Two-electron density-matrix bounds for ClOO⁺, (8e, 7o)

The model geometry is Cs, with these bond lengths in Å: O1–O2 1.15; Cl–O2 1.78. Angle: Cl–O2–O1 120°. H is the Coulomb Hamiltonian of 8 electrons in the 7 natural orbitals of a ¹A′ CASSCF/def2-SVP solution, with 12 inner orbitals (11 a′, 1 a″) kept full. This finite model is defined by its integrals in double precision, and its lower bounds say nothing about the continuum.

Orbitals (Cs labels; main atomic weights):
1 (a″): Cl 3pπ
2 (a′): σ(O1–O2); O1 2p 48%, O2 2p 47%
3 (a′): σ(Cl–O2); O2 2p 61%, Cl 3p 32%
4 (a″): π(O1–O2); O2 2p 53%, O1 2p 43%
5 (a″): π*(O1–O2); O1 2p 55%, O2 2p 38%
6 (a′): σ*(Cl–O2); Cl 3p 59%, O2 2p 21%
7 (a′): σ*(O1–O2); O1 2p 38%, O2 2p 32%

The determinant Φ with occupations |2222000⟩ lies at −608.3028 hartree. E is H's lowest singlet eigenvalue, in millihartree (mEh) from there, and −E will be called the correlation energy. How closely does each positivity condition bound E, and what does it forbid?

Energy bounds are rounded outwards (lower ones down, upper ones up). The gaps and percentages that follow come from the printed numbers, and are rounded down where marked ≥.

⟨H⟩ is linear in the one- and two-electron density matrices (the moments), so its minimum under conditions that every state obeys is a lower bound, here certified in interval arithmetic. The minimizing moments are called the optimum. With annihilators a, occupations n = a†a and their total N, ⟨B†B⟩ ≥ 0 for any linear combination B of monomials aa (D), a†a† (Q) or a†a (G). For aaa (T1) or a†aa (T2), the three-electron terms cancel in ⟨B†B + BB†⟩ ≥ 0. The moments are spin-invariant, and obey the sum rules ⟨X(N − 8)⟩ = ⟨XS_z⟩ = 0 for X = 1 or a†a. So the 8 electrons form 10 singlet and 18 triplet pairs, and the 6 holes 6 and 9. The 353 distinct moments fill blocks of these sizes.
operators | A′ | A″
D, Q, spin 0 | 16 | 12
D, Q, spin 1 | 9 | 12
G, spin 0 | 25 | 24
G, spin 1 | 25 | 24
T1, spin 1/2 | 56 | 56
T1, spin 3/2 | 16 | 19
T2, spin 1/2 | 172 | 171
T2, spin 3/2 | 72 | 75

H couples Φ by V = 225 mEh to a function with occupations |2220200⟩ that lies Δ = 804 above it, so those two alone reach about Δ/2 − √(V² + Δ²/4) = −59. Full CI (254 ¹A′ functions) gives a state Ψ with the leading weights |2222000⟩ 0.900, |2220200⟩ 0.040, |2202020⟩ 0.021, |2121101⟩ 0.013, |1212110⟩ 0.0086, |2022002⟩ 0.0050 and occupations 1.988, 1.969, 1.939, 1.897, 0.114, 0.063, 0.031. Ψ proves E ≤ −167.085 and is numerically exact, so a lower bound's gap to that is its own slack. Among cheaper upper bounds, CISD (49 functions) gives −155.2, CISDT (131 functions) gives −157.0 and CISDTQ (218 functions) gives −166.79.

In the ladder, Pauli caps each spin orbital at one electron. An eigenvalue is the least value of a condition's mean square over B with coefficients of norm 1, and the last column has those below −10⁻⁵ of the next two conditions, at each optimum.
conditions | E ≥ | gap | gap over −E | seconds | eigenvalues
D | −4419 | 4251.915 | 2545% | 0.07 | Q −3.0, G −12
D+Pauli | −3372 | 3204.915 | 1918% | 0.07 | Q −1.0, G −6.0
DQ | −823 | 655.915 | 393% | 0.08 | G −1.1, T1 −0.28
DG | −192.0 | 24.915 | 15% | 0.1 | Q −0.064, T1 −0.053
DQG | −179.09 | 12.005 | 7.2% | 0.2 | T1 −0.0075, T2 −0.012
DQG+T1 | −172.39 | 5.305 | 3.2% | 0.4 | T2 −0.0032
DQG+T2 | −168.190 | 1.105 | 0.66% | 2.0 | T1 −0.00034
DQG+T1+T2 | −168.166 | 1.081 | 0.65% | 2.4 | –

D alone lets orbital 2 [σ(O1–O2)] hold 3.87 electrons, and Pauli closes 25% of the D gap.

The D+Pauli optimum violates Q, for example on orbital 2 [σ(O1–O2)]. For B = a†₂↑a†₂↓, B†B = (1−n₂↑)(1−n₂↓) = 1 − n₂↑ − n₂↓ + n₂↑n₂↓ has the mean 0.007 in Ψ, but −0.934 in that optimum. In all, Q closes 80% of the D+Pauli gap. Imposing this inequality alone gives E ≥ −3049, or 13% of the gain from Q.

The DQ optimum violates G, for example on orbitals 6 [σ*(Cl–O2)] and 7 [σ*(O1–O2)]. For B = a†₆↑a₇↓, B†B = (1−n₆↑)n₇↓ = n₇↓ − n₆↑n₇↓ has the mean 0.013 in Ψ, but −0.051 in that optimum. In all, G closes 98% of the DQ gap. Imposing this inequality alone gives E ≥ −821, or 0.3% of the gain from G. All of G on these 2 orbitals gives E ≥ −820, or 0.5% of that gain.

The DG optimum violates Q, for example on orbital 1 [Cl 3pπ]. For B = a†₁↑a†₁↓, B†B = (1−n₁↑)(1−n₁↓) = 1 − n₁↑ − n₁↓ + n₁↑n₁↓ has the mean 0.001 in Ψ, but −0.015 in that optimum. In all, Q closes 52% of the DG gap. Imposing this inequality alone gives E ≥ −191.0, or 7.7% of the gain from Q.

The DQG optimum violates T1, for example on orbitals 3 [σ(Cl–O2)], 4 [π(O1–O2)], 5 [π*(O1–O2)] and 6 [σ*(Cl–O2)]. Take B₁ = a₅↑a₃↓a₃↑ and B₂ = a₆↑a₄↓a₃↑ (braces are anticommutators).
rounded mean of | Ψ | DQG
{B₁†, B₁} = n₃↑n₃↓n₅↑ + (1−n₃↑)(1−n₃↓)(1−n₅↑) = 1 − n₃↑ − n₃↓ − n₅↑ + n₃↑n₃↓ + n₃↑n₅↑ + n₃↓n₅↑ | 0.0697 | 0.0730
{B₂†, B₂} = n₃↑n₄↓n₆↑ + (1−n₃↑)(1−n₄↓)(1−n₆↑) | 0.0023 | 0.0009
{B₁†, B₂} = [n₃↑ + (1−n₃↑)]a†₃↓a†₅↑a₆↑a₄↓ = a†₃↓a†₅↑a₆↑a₄↓ | −0.0079 | −0.0164
In the last column the cross term's size exceeds the Cauchy–Schwarz limit √(0.0730×0.0009) = 0.0081. For B = B₁ + 3B₂, ⟨B†B + BB†⟩ = 0.0730 + 9×0.0009 − 6×0.0164 = −0.0173, against 0.0430 in Ψ. In all, T1 closes 56% of the DQG gap. Imposing this 2×2 block alone gives E ≥ −179.01, or 1.2% of the gain from T1. All of T1 on these 4 orbitals gives E ≥ −178.55, or 8.1% of that gain.

The DQG optimum violates T2, for example on orbitals 3 [σ(Cl–O2)], 4 [π(O1–O2)], 5 [π*(O1–O2)] and 6 [σ*(Cl–O2)]. Take B₁ = a†₄↓a₃↓a₃↑ and B₂ = a†₅↑a₆↑a₃↑.
rounded mean of | Ψ | DQG
{B₁†, B₁} = n₃↑n₃↓(1−n₄↓) + (1−n₃↑)(1−n₃↓)n₄↓ = n₄↓ + n₃↑n₃↓ − n₃↑n₄↓ − n₃↓n₄↓ | 0.0696 | 0.0699
{B₂†, B₂} = n₃↑(1−n₅↑)n₆↑ + (1−n₃↑)n₅↑(1−n₆↑) | 0.0027 | −0.0001
{B₁†, B₂} = [n₃↑ + (1−n₃↑)]a†₃↓a†₅↑a₆↑a₄↓ = a†₃↓a†₅↑a₆↑a₄↓ | −0.0079 | −0.0164
The last column's −0.0001 for B₂ is already impossible, and the cross term makes it worse. For B = B₁ + 3B₂, ⟨B†B + BB†⟩ = 0.0699 − 9×0.0001 − 6×0.0164 = −0.0294, against 0.0465 in Ψ. In all, T2 closes 91% of the DQG gap. Imposing this 2×2 block alone gives E ≥ −178.79, or 2.8% of the gain from T2. All of T2 on these 4 orbitals gives E ≥ −177.64, or 13% of that gain.

The DQG+T1 optimum violates T2, for example on orbitals 1 [Cl 3pπ], 3 [σ(Cl–O2)], 4 [π(O1–O2)], 5 [π*(O1–O2)], 6 [σ*(Cl–O2)] and 7 [σ*(O1–O2)]. Take B₁ = a†₃↓a₆↑a₄↑, B₂ = a†₇↓a₇↑a₅↑, B₃ = a†₄↓a₅↑a₄↑ and B₄ = a†₁↓a₅↑a₁↑, with {B₁†, B₂} = {B₁†, B₄} = 0.
rounded mean of | Ψ | DQG+T1
{B₁†, B₁} = (1−n₃↓)n₄↑n₆↑ + n₃↓(1−n₄↑)(1−n₆↑) = n₃↓ − n₃↓n₄↑ − n₃↓n₆↑ + n₄↑n₆↑ | 0.06939 | 0.07190
{B₂†, B₂} = n₅↑n₇↑(1−n₇↓) + (1−n₅↑)(1−n₇↑)n₇↓ | 0.00575 | 0.00609
{B₃†, B₃} = n₄↑(1−n₄↓)n₅↑ + (1−n₄↑)n₄↓(1−n₅↑) | 0.00247 | 0.00253
{B₄†, B₄} = n₁↑(1−n₁↓)n₅↑ + (1−n₁↑)n₁↓(1−n₅↑) | 0.00056 | 0.00070
{B₁†, B₃} = −[n₄↑ + (1−n₄↑)]a†₄↓a†₆↑a₅↑a₃↓ = −a†₄↓a†₆↑a₅↑a₃↓ | 0.00795 | 0.00899
{B₂†, B₃} = −[n₅↑ + (1−n₅↑)]a†₄↓a†₇↑a₇↓a₄↑ = −a†₄↓a†₇↑a₇↓a₄↑ | −0.00192 | −0.00222
{B₂†, B₄} = −[n₅↑ + (1−n₅↑)]a†₁↓a†₇↑a₇↓a₁↑ = −a†₁↓a†₇↑a₇↓a₁↑ | 0.00000 | −0.00017
{B₃†, B₄} = [n₅↑ + (1−n₅↑)]a†₁↓a†₄↑a₄↓a₁↑ = a†₁↓a†₄↑a₄↓a₁↑ | −0.00046 | −0.00108
For B = B₁ − 2B₂ − 6B₃ − 6B₄, the last column gives ⟨B†B + BB†⟩ = 0.07190 + 4×0.00609 + 36×0.00253 + 36×0.00070 − 12×0.00899 − 24×0.00222 − 24×0.00017 − 72×0.00108 = −0.03046, against 0.02687 in Ψ. In all, T2 closes 80% of the DQG+T1 gap. Imposing this 4×4 block alone gives E ≥ −172.36, or 0.7% of the gain from T2. All of T2 on these 6 orbitals gives E ≥ −172.06, or 7.8% of that gain.

The optima's moments, here and above, are uncertified. In this selection, n with no arrow counts both spins, and S is an orbital's spin.
rounded mean of | Ψ | DQG+T1+T2 | DQG+T1 | DQG | DQ
n₁ | 1.988 | 1.986 | 1.980 | 1.976 | 1.667
n₂ | 1.969 | 1.968 | 1.967 | 1.965 | 1.723
n₃ | 1.939 | 1.937 | 1.933 | 1.927 | 1.725
n₄ | 1.897 | 1.896 | 1.893 | 1.887 | 1.729
n₅ | 0.114 | 0.117 | 0.123 | 0.134 | 0.435
n₆ | 0.063 | 0.065 | 0.071 | 0.077 | 0.443
n₇ | 0.031 | 0.032 | 0.033 | 0.034 | 0.279
a†₅↑a†₅↓a₄↓a₄↑ | −0.197 | −0.197 | −0.201 | −0.208 | −0.330
a†₆↑a†₆↓a₃↓a₃↑ | −0.146 | −0.146 | −0.149 | −0.154 | −0.300
a†₇↑a†₇↓a₂↓a₂↑ | −0.076 | −0.077 | −0.077 | −0.085 | −0.216
S₂·S₇ | −0.010 | −0.010 | −0.011 | −0.011 | −0.003
S₄·S₅ | −0.010 | −0.010 | −0.010 | −0.009 | −0.004

So −168.166 ≤ E ≤ −167.085. CISD provably holds at least 155.2/179.09 ≥ 86.6% of the correlation energy by DQG, and 155.2/168.166 ≥ 92.2% by DQG+T1+T2.